Choosing N-representability conditions beyond P, Q and G: 9 electrons in 8 orbitals of the radical [CH]=C1N=C1NN

The radical C₃H₄N₃ (SMILES [CH]=C1N=C1NN, with its heavy atoms numbered from the left). Bond lengths in Å: C1–C2 1.26; C2–C4 1.43. We keep 9 electrons in 8 localized ROHF/6-31G orbitals of the doublet, and freeze the other 34. Filled in the mean field: 1 = σ(C1–C2), 2 = σ(C2–C4), 3 = p(N5), 4 = π(C1–C2). Half filled: 5 = sp(C1). Empty: 6 = π*(C1–C2), 7 = σ*(C2–C4), 8 = σ*(C1–C2).

H = Σ h_pq E_pq + ½ Σ (pq|rs)(E_pq E_rs − δ_qr E_ps), where E_pq = a_p†a_q + b_p†b_q, and a and b annihilate up and down electrons. Our bounds are for this finite model, defined by these rounded integrals, with h_pq = h_qp, (pq|rs) = (qp|rs) = (rs|pq) and all others zero. Repulsion integrals under 15 were replaced by their mean field. All energies are in millihartree.
h11 = −4321, h22 = −3846, h33 = −2547, h44 = −3331, h55 = −2946, h66 = −3051, h77 = −2950, h88 = −2843, h12 = −91, h15 = −7, h17 = 2, h18 = 114, h25 = −18, h27 = −289, h28 = −17, h34 = −8, h46 = 175, h57 = −33, h58 = −80, h78 = 141
(11|11) = 760, (11|22) = 405, (11|33) = 174, (11|44) = 532, (11|55) = 465, (11|66) = 519, (11|77) = 434, (11|88) = 706, (22|22) = 673, (22|33) = 286, (22|44) = 366, (22|55) = 288, (22|66) = 398, (22|77) = 636, (22|88) = 413, (33|33) = 610, (33|44) = 171, (33|55) = 160, (33|66) = 182, (33|77) = 291, (33|88) = 173, (44|44) = 472, (44|55) = 406, (44|66) = 468, (44|77) = 379, (44|88) = 525, (55|55) = 526, (55|66) = 406, (55|77) = 295, (55|88) = 479, (66|66) = 492, (66|77) = 416, (66|88) = 533, (77|77) = 646, (77|88) = 446, (88|88) = 709
(12|12) = 17, (14|14) = 75, (15|15) = 40, (16|16) = 28, (17|17) = 22, (18|18) = 139, (24|24) = 16, (25|25) = 19, (26|26) = 19, (27|27) = 153, (28|28) = 16, (45|45) = 18, (46|46) = 134, (48|48) = 30, (56|56) = 19, (57|57) = 17, (58|58) = 31, (67|67) = 23, (68|68) = 44, (78|78) = 24
(11|15) = −25, (11|17) = −36, (11|25) = 34, (11|27) = 111, (11|57) = −16, (11|58) = 28, (22|17) = 34, (22|18) = −74, (22|25) = −58, (22|28) = 17, (22|46) = −106, (22|57) = 36, (22|58) = 23, (33|18) = −15, (33|25) = −27, (33|27) = −54, (33|46) = −28, (33|57) = 24, (44|25) = 20, (44|27) = 79, (44|57) = −17, (55|15) = 32, (55|17) = −20, (55|18) = 76, (55|25) = 40, (55|27) = 34, (55|46) = 85, (55|57) = −45, (66|27) = 86, (66|46) = −18, (66|57) = −15, (77|17) = 27, (77|18) = −86, (77|25) = −48, (77|27) = 15, (77|28) = 17, (77|46) = −111, (77|57) = 35, (77|58) = 25, (88|15) = −22, (88|17) = −32, (88|25) = 32, (88|27) = 114, (88|57) = −22, (88|58) = 19
(12|15) = 15, (12|17) = 15, (12|27) = 15, (12|78) = −15, (14|26) = −16, (14|56) = 16, (14|67) = −18, (14|68) = 52, (15|18) = 18, (15|46) = 18, (15|58) = 22, (16|48) = 28, (17|78) = −15, (18|25) = 18, (18|27) = −39, (18|46) = 104, (18|57) = −21, (18|58) = −17, (18|78) = −18, (24|26) = −16, (24|67) = −18, (25|27) = 22, (25|46) = 24, (26|47) = −15, (26|67) = 19, (27|46) = −38, (27|57) = −24, (28|78) = 16, (45|56) = 16, (46|57) = −24, (46|58) = −17, (47|67) = −16

How cheaply can we bound the energy E of the lowest doublet to within 1? The variational 2-RDM (two-electron reduced density matrix) lower bound, or bootstrap, is a semidefinite program. Its unknowns are the one- and two-body moments (expectation values), and it minimizes ⟨H⟩ under conditions that the true state meets. The moments that it finds, the minimizer, need not be those of any state. They can be taken real, and averaged over spin rotations and the changes of orbitals' signs that leave H unchanged. For an open shell, averaging over rotations makes the program smaller but the bound weaker. We start with the sum rules ⟨N⟩ = 9, ⟨E_pq N⟩ = 9⟨E_pq⟩ and ⟨S²⟩ = ¾, and with ⟨O†O⟩ ≥ 0 for every O that removes two electrons (the P condition), adds two (Q) or moves one (G). At each step we try further conditions, going on to larger ones, up to a limit, if none gains much. We shortlist them by their results, and from that list keep the cheapest that meets the target, or else the cheapest that gains at least nine tenths as much as the best.

For orbital 1, say, α1 = a1†a1, β1 = b1†b1, α1′ = 1 − α1, n1 = E11, m1 = 2 − n1, q1 = n1 − 1, S1 is its spin, and z1, s1 and d1 project on zero, single and double occupation. A configuration lists the number of electrons in each orbital. The upper bound comes from a trial state, here the lowest doublet eigenvector, at −18503.18. Its main configurations, with their weights rounded down, are 22221000 95.3%, 22201200 2.1%, 12211101 0.57%, 22211100 0.56%, 20221020 0.55%, 02221002 0.17%. Numbers are computed in floating point unless they are called proved. Proved bounds are rounded outwards. Unproved energies and gains can be off by 1 in their last digit, as we round them so that they add up. Working uses the printed numbers, an expectation value given without working uses the unrounded moments, and a 0 may be a small number rounded.

Step 1. P, Q and G give −18516.34, which leaves a gap of 13.16. We show a few of the moments, rounded, in units of 10⁻⁴. We mostly pick ones that differ a lot from the trial state's, or that a test below depends on.
moment | meaning | trial state | minimizer
d8 | σ*(C1–C2) doubly occupied | 21 | 40
m4 | holes in π(C1–C2) | 594 | 772
z1 | σ(C1–C2) empty | 22 | 42
m2n6 | holes in σ(C2–C4) times electrons in π*(C1–C2) | 31 | 217
S1·S6 | spin correlation of σ(C1–C2) and π*(C1–C2) | 15 | 25
S6·S8 | spin correlation of π*(C1–C2) and σ*(C1–C2) | −28 | −52
E64 | an electron from π(C1–C2) to π*(C1–C2) | −90 | −83
Against the trial state, the minimizer changes the terms of H that move no electrons by +15.9. Among the others, it saves most on moving an electron from π(C1–C2) to π*(C1–C2) (−2.9), then two electrons from π(C1–C2) and sp(C1) to π*(C1–C2) and σ*(C2–C4) (−2.7), then two electrons from σ(C2–C4) and π(C1–C2) to π*(C1–C2) and σ*(C2–C4) (−2.6).

Erdahl's T1 condition is ⟨O†O + OO†⟩ ≥ 0 for any sum O of products of three annihilators. The three-body terms cancel. T2 is like T1, but for products of a creator followed by two annihilators. The negative eigenvalues of the whole T1 matrix, over spin orbitals, add up to −2344 in those units, with most weight on products of the orbitals 456 (12%), 267 (8%), 247 (7%) and 158 (4%). Those of T2 add up to −10484, led by 6†46 (3%), 4†27 (3%), 6†27 (3%) and 6†56 (3%).

To find the numbered tests, we scan thousands of simple inequalities at the minimizer, and pick a few that it breaks, favouring short ones with a large estimated gain. For contrast, we sometimes add one that it meets.

(1) W = 3 S6·S8 + 2 S1·S8 vanishes unless σ*(C1–C2) has an unpaired electron. If only orbital 6 has one too, W ≥ −9/4, and if only 1 has, W ≥ −3/2. If both have, W is 5/4 in the quartet and −5/4 ± ½√7 in the doublets. So, rounding down, W ≥ −(21/8) s8.
⟨(21/8) s8 + 3 S6·S8 + 2 S1·S8⟩ = (21/8)(63) + 3(−52) + 2(−34) ≈ −59, which is impossible. The trial state gives 43. Mixing in 59/102 ≈ 58% of the trial state would repair it, so alone it can close at most that much of the gap.

(2) The spin of π*(C1–C2) can couple to σ(C1–C2) only while that holds one electron, and S1·S6 is −¾ in a singlet and ¼ in a triplet. So S1·S6 ≤ ¼ s1.
⟨¼ s1 − S1·S6⟩ = ¼(61) − 25 = −9.75, which is impossible. The trial state gives 3.9. So alone it can close at most 9.75/13.65 ≈ 71% of the gap.

Braces limit O to some orbitals. Three sets in braces give the orbitals for each of O's three factors. Doublet or quartet limits O to that spin. We can ask that a few orbitals have a positive reduced density matrix, with only the electron numbers and spins that the other orbitals can complete. Its higher moments are new unknowns, shared with any other condition on those orbitals. Three-positivity is ⟨O†O⟩ ≥ 0 for every O with terms of degree one and three, with the three-body moments as new unknowns.
A condition's cost is its number of Lagrange multipliers: one for an equation or inequality, and r(r + 1)/2 for each spin block with r rows, which makes 6304 for P, Q and G. Its least eigenvalue is that of its matrix at the current minimizer, in the moments' units, with a row for each distinct product of operators. Its gain is the rise in the bound when we add it and solve again. A density matrix has a row for each allowed state. Higher moments are chosen to make the least eigenvalue as large as possible, even where kept conditions share them.
To search for good orbitals for a type of condition, we estimate the gains of many choices, solve with up to three of the most promising, and list the best. Other candidates may just take the orbitals of a numbered test. In all we solve with 13 conditions, and list 9.
condition | cost | least eigenvalue | gain
(1) alone | 1 | – | 0.16
(2) alone | 1 | – | 0.08
(2) for every choice of orbitals | 56 | – | 0.15
doublet T1 on {4,5}{4,6}{2,5,6} | 120 | −140 | 1.77
density matrices of {1,5,8}, {1,6,8} and {4,5,6} | 315 | −13 | 2.86
(1) for every choice of orbitals | 336 | – | 0.55
T2 on {4,5,6} | 423 | −159 | 1.03
quartet T1 on {1,2,4,5,6,7,8} | 630 | −24 | 2.40
three-positivity on {4,5,6} | 1094 | −90 | 1.20
We keep the density matrices of {1,5,8}, {1,6,8} and {4,5,6}, and the gap falls to 10.30.

Step 2.
moment | meaning | trial state | minimizer
z2 | σ(C2–C4) empty | 63 | 94
m2n6 | holes in σ(C2–C4) times electrons in π*(C1–C2) | 31 | 219
n6n7 | electrons in π*(C1–C2) times electrons in σ*(C2–C4) | 28 | 212
S2·S6 | spin correlation of σ(C2–C4) and π*(C1–C2) | 1 | 21
E72² | a pair from σ(C2–C4) to σ*(C2–C4) | −1521 | −1707

The negative eigenvalues of T1 add up to −1774, led by 247 (11%), 267 (9%), 257 (5%) and 556 (4%). Those of T2 add up to −7797, led by 6†27 (4%), 4†27 (3%), 5†27 (3%) and 2†26 (3%).

(3) This tests the amplitude for moving two electrons from σ(C2–C4) and π*(C1–C2) to π(C1–C2) and σ*(C2–C4) with the T2 operators u = b2†a2b6, v = b2†a4b7 and w = b5†a2b6, writing (u,v) for ⟨u†v + vu†⟩.
(u,u) = ⟨α2β2′β6 + α2′β2β6′⟩ = ⟨α2′ − α2′β2′ − α2′β6 + β2′β6⟩ = 101 − 94 − 62 + 48 = −7, which is already impossible
(v,v) = ⟨β2′α4β7 + β2α4′β7′⟩ = ⟨α4′ − β2′α4′ + β2′β7 − α4′β7⟩ = 355 − 52 + 99 − 51 = 351
(w,w) = ⟨α2β5′β6 + α2′β5β6′⟩ = ⟨β6 + α2′β5 − α2′β6 − β5β6⟩ = 349 + 60 − 62 − 164 = 183
(u,v) = ⟨a4†b7†b6a2⟩ = 72
(u,w) = ⟨b5†b2α2′ − b5†b2β6⟩ = 7 − 52 = −45
(v,w) = 0
For O = 5u − v + w, (O,O) = 25(−7) + 351 + 183 − 10(72) + 10(−45) − 2(0) = −811, which is impossible. The trial state gives 536. So alone it can close at most 811/1347 ≈ 60% of the gap.

(4) The spin of π*(C1–C2) can couple to σ(C2–C4) only while that holds one electron. So S2·S6 ≤ ¼ s2.
⟨¼ s2 − S2·S6⟩ = ¼(13) − 21 = −17.75, which is impossible. The trial state gives 6.2. So alone it can close at most 17.75/23.95 ≈ 74% of the gap.

We solve with 13 conditions, and list 9.
condition | cost | least eigenvalue | gain
(4) alone | 1 | – | 0.12
(3) alone | 1 | – | 0.43
density matrix of {2,6} | 15 | −8.7 | 0.12
T2 on {2,5}†{2,4}{6,7} | 172 | −44 | 0.54
quartet T1 on {1,2,4,5,6,7} | 210 | −29 | 0.50
T1 on {2,4,6,7} | 220 | −35 | 1.48
density matrices of {2,4,5}, {2,5,6}, {2,5,7} and {2,6,7} | 420 | −3.6 | 1.76
T2 on {2,5,7} | 423 | −28 | 0.63
doublet T1 on {2,4,5}{2,4,7}{4,5,6,7} | 595 | −56 | 2.54
We keep doublet T1 on {2,4,5}{2,4,7}{4,5,6,7}, and the gap falls to 7.76.

Step 3. The unit is now 10⁻⁵.
moment | meaning | trial state | minimizer
z1 | σ(C1–C2) empty | 217 | 364
m4n7 | holes in π(C1–C2) times electrons in σ*(C2–C4) | 281 | 1458
n6n7 | electrons in π*(C1–C2) times electrons in σ*(C2–C4) | 278 | 1530
S1·S4 | spin correlation of σ(C1–C2) and π(C1–C2) | −285 | −537
E61E84 | electrons from σ(C1–C2) to π*(C1–C2) and from π(C1–C2) to σ*(C1–C2) | 397 | −1879

The negative eigenvalues of T1 add up to −12192, led by 168 (7%), 247 (7%), 158 (6%) and 148 (5%). Those of T2 add up to −51760, led by 5†27 (3%), 6†27 (2%), 4†18 (2%) and 2†18 (2%).

(5) Let T = S3 + S6 + S7, the spin of p(N5), π*(C1–C2) and σ*(C2–C4), and X = s6 − s3 − s7. If just 6 is singly occupied, X = 1 and a spin is left over, so T² ≥ ¾. Otherwise X ≤ 0. So T² ≥ ¾X.
⟨T² − ¾X⟩ = ⟨(3/2) s3 + (3/2) s7 + 2 S3·S6 + 2 S3·S7 + 2 S6·S7⟩ = (3/2)(21) + (3/2)(262) + 2(5) + 2(1) + 2(−191) = 54.5, so it holds. The trial state gives 257.

(6) The spin of σ(C1–C2) can't pair fully with π(C1–C2) and σ*(C1–C2) at once. They have spin j ≤ 1, and its product with a spin ½ is at least −(j + 1)/2. So S1·(S4 + S8) ≥ −s1.
⟨s1 + S1·S4 + S1·S8⟩ = 728 + (−537) + (−354) = −163, which is impossible. The trial state gives 124.

T2′ extends T2 by letting each of its two squares add its own single annihilators, on any of the same orbitals, to O.
We solve with 19 conditions, and list 12.
condition | cost | least eigenvalue | gain
density matrix of {1,4,8} | 105 | −5.5 | 0.17
(5) for every choice of orbitals | 168 | – | 0.00
quartet T1 on {1,2,4,5,6,7} | 210 | −159 | 0.35
density matrices of {1,2,7}, {1,2,8} and {1,4,8} | 315 | −14 | 0.53
density matrices of {2,4,5}, {2,5,6}, {2,5,7} and {2,6,7} | 420 | −13 | 0.31
T2 on {1,4,8} | 423 | −88 | 0.12
doublet T1 on {1,2}{1,2,5,7}{1,5,7,8} | 465 | −260 | 1.32
three-positivity on {1,2,7} | 1094 | −112 | 0.22
quartet T1 | 1596 | −180 | 1.16
T1 on {1,2,5,6,7,8} | 2695 | −280 | 2.21
T2′ on {1,2,5,7} | 2928 | −272 | 0.72
T1 on {1,2,5}{2,5,6,7}{1,2,4,5,7,8} | 3256 | −312 | 2.43
We keep T1 on {1,2,5,6,7,8}, and the gap falls to 5.55.

Step 4. The unit is now 10⁻⁴.
moment | meaning | trial state | minimizer
z2 | σ(C2–C4) empty | 63 | 77
m2m4 | holes in σ(C2–C4) times holes in π(C1–C2) | 28 | 118
m4n7 | holes in π(C1–C2) times electrons in σ*(C2–C4) | 28 | 118
E81² | a pair from σ(C1–C2) to σ*(C1–C2) | −862 | −947
E42E76 | electrons from σ(C2–C4) to π(C1–C2) and from π*(C1–C2) to σ*(C2–C4) | 175 | 219
Against the trial state, the minimizer changes the terms of H that move no electrons by +8.4. Among the others, it saves most on moving a pair from σ(C1–C2) to σ*(C1–C2) (−1.2), then two electrons from σ(C1–C2) and σ(C2–C4) to σ*(C2–C4) and σ*(C1–C2) (−1.2), then two electrons from π(C1–C2) and sp(C1) to π*(C1–C2) and σ*(C2–C4) (−1.1).

The negative eigenvalues of T1 add up to −506, led by 148 (8%), 456 (8%), 267 (8%) and 158 (8%). Those of T2 add up to −2365, led by 2†26 (3%), 4†27 (3%), 6†27 (3%) and 2†24 (3%).

(7) This tests the amplitude for moving two electrons from σ(C2–C4) and π*(C1–C2) to π(C1–C2) and σ*(C2–C4) with the T2 operators u = b2†a2a7, v = b7†a2a7, w = b4†a2a6 and x = b6†a4a7.
(u,u) = ⟨α2β2′α7 + α2′β2α7′⟩ = ⟨α2′ − α2′β2′ − α2′α7 + β2′α7⟩ = 4
(v,v) = ⟨α2α7β7′ + α2′α7′β7⟩ = ⟨α7 − α2′α7 + α2′β7 − α7β7⟩ = 9
(w,w) = ⟨α2β4′α6 + α2′β4α6′⟩ = ⟨α2′ − α2′β4′ − α2′α6 + β4′α6⟩ = 297
(x,x) = ⟨α4β6′α7 + α4′β6α7′⟩ = ⟨α7 + α4′β6 − α4′α7 − β6α7⟩ = 300
(u,v) = ⟨b7†b2α2′ − b7†b2α7⟩ = −4
(u,w) = ⟨−a7†b4†b2a6⟩ = −53
(u,x) = ⟨−a2†b6†b2a4⟩ = 2
(v,w) = ⟨−a6†b7†b4a7⟩ = 1
(v,x) = ⟨−a4†b7†b6a2⟩ = −53
(w,x) = 0
For O = 12u + 7v + 2w + x, (O,O) = 144(4) + 49(9) + 4(297) + 300 + 168(−4) + 48(−53) + 24(2) + 28(1) + 14(−53) + 4(0) = −1377, which is impossible. The trial state gives 926.

We solve with 10 conditions, and list 8.
condition | cost | least eigenvalue | gain
density matrix of {2,4,6,7} | 944 | −0.29 | 0.30
density matrices of {1,4,6,8} and {2,4,6,7} | 1888 | −0.29 | 0.92
T2 on {1,4,6,8} | 2380 | −8.1 | 0.19
T2 on {2,4,6,7} | 2380 | −12 | 0.18
T1 on {1,2,4,5,6,7} | 2695 | −21 | 0.85
T1 on {1,2,5}{2,5,6,7}{1,2,4,5,7,8} | 3256 | −15 | 0.62
T1 on {1,2,4,5,6,7,8} | 6958 | −29 | 2.37
quartet T2 on {1,2,4,6,7,8}†{1,2,4,6,7,8}{2,4,5,6,7,8} | 8001 | −15 | 1.23
We keep T1 on {1,2,4,5,6,7,8}, and the gap falls to 3.18.

Step 5. The unit is now 10⁻⁵.
moment | meaning | trial state | minimizer
q5 | excess electrons in sp(C1) | 7 | 307
m2m4 | holes in σ(C2–C4) times holes in π(C1–C2) | 280 | 895
m4q5 | holes in π(C1–C2) times excess electrons in sp(C1) | 23 | 459
E72² | a pair from σ(C2–C4) to σ*(C2–C4) | −15210 | −15689
E61E84 | electrons from σ(C1–C2) to π*(C1–C2) and from π(C1–C2) to σ*(C1–C2) | 397 | −576

The negative eigenvalues of T1 add up to −167, led by 267 (15%), 148 (10%), 247 (10%) and 377 (9%). Those of T2 add up to −6231, led by 7†27 (6%), 2†27 (5%), 5†27 (4%) and 8†18 (4%).

(8) Let T = S1 + S8, the spin of σ(C1–C2) and σ*(C1–C2), and R = S − T. They must couple to spin ½, so T·S = ½(S² + T² − R²) is 0 if T² = 0, and otherwise has these ranges: T² = ¾, −¼ to ¾; T² = 2, −½ to 1. So T² + 3 T·S ≥ 0.
⟨T²⟩ = ⟨¾ s1 + ¾ s8 + 2 S1·S8⟩ = ¾(716) + ¾(712) + 2(−338) = 395
⟨T·R⟩ = ⟨S1·S2 + S1·S3 + S1·S4 + S1·S5 + S1·S6 + S1·S7 + S2·S8 + S3·S8 + S4·S8 + S5·S8 + S6·S8 + S7·S8⟩ = 1 + 10 + (−364) + (−65) + 161 + 18 + 33 + 1 + 158 + (−59) + (−350) + (−8) = −464
With T·S = T² + T·R, ⟨T² + 3 T·S⟩ = ⟨4 T² + 3 T·R⟩ = 4(395) + 3(−464) = 188, so it holds. The trial state gives 734.

We solve with 11 conditions, and list 9.
condition | cost | least eigenvalue | gain
(8) alone | 1 | – | 0.00
density matrix of {1,2,5,7} | 944 | −2.4 | 0.16
quartet T1 | 1596 | −5.5 | 0.00
T1 on {1,2,3,4,5,7,8} | 6958 | −9.3 | 0.00
quartet T2 on {1,2,4,6,7,8}†{1,2,4,6,7,8}{2,4,5,6,7,8} | 8001 | −42 | 0.20
doublet T1 on {5,6,7,8}{1,2,4,5,6,7,8}{1,3,4,5,6,7,8} | 9870 | −8.2 | 0.00
quartet T2 on {1,2,4,5,6,7,8} | 10878 | −65 | 0.32
all of T1 | 15792 | −18 | 0.01
T2 on {1,2,4,5,6,7,8}†{1,2,5,7,8}{1,2,4,5,6,7,8} | 59640 | −172 | 0.97
We keep T2 on {1,2,4,5,6,7,8}†{1,2,5,7,8}{1,2,4,5,6,7,8}, and the gap falls to 2.21.

In one more step we solve with 3 conditions, but the one that we would keep narrows the gap by under 1%. We stop without it.

These five additions cost 70203, and fall short of the target. Leaving out each addition in turn would lose 0.00, 0.00, 0.00, 0.15 and 0.97. For comparison, P, Q and G would leave 3.20 with all of T1 at a cost of 15792, or 0.39 with all of T2′ at a cost of 164856.

For the member of the multiplet with Sz = S, which S₊ annihilates, instead of the average over rotations, P, Q and G alone would cost 18200 and leave an energy gap of 7.00.

For the conditions that we kept, the Lagrange multipliers write H as a constant plus terms with nonnegative expectation values (a sum-of-squares certificate, too long to print). Rounding them and the trial state, checking in exact arithmetic and rounding the result outwards proves −18505.39 ≤ E ≤ −18503.17.
Evaluating the certificate in the trial state shows where the remaining gap is, rounded so as to add up: 0.06 in P, 0.03 in Q, 0.51 in G, 0.32 in T1 on {1,2,4,5,6,7,8} and 1.29 in T2 on {1,2,4,5,6,7,8}†{1,2,5,7,8}{1,2,4,5,6,7,8}. The other conditions have under 0.01 each.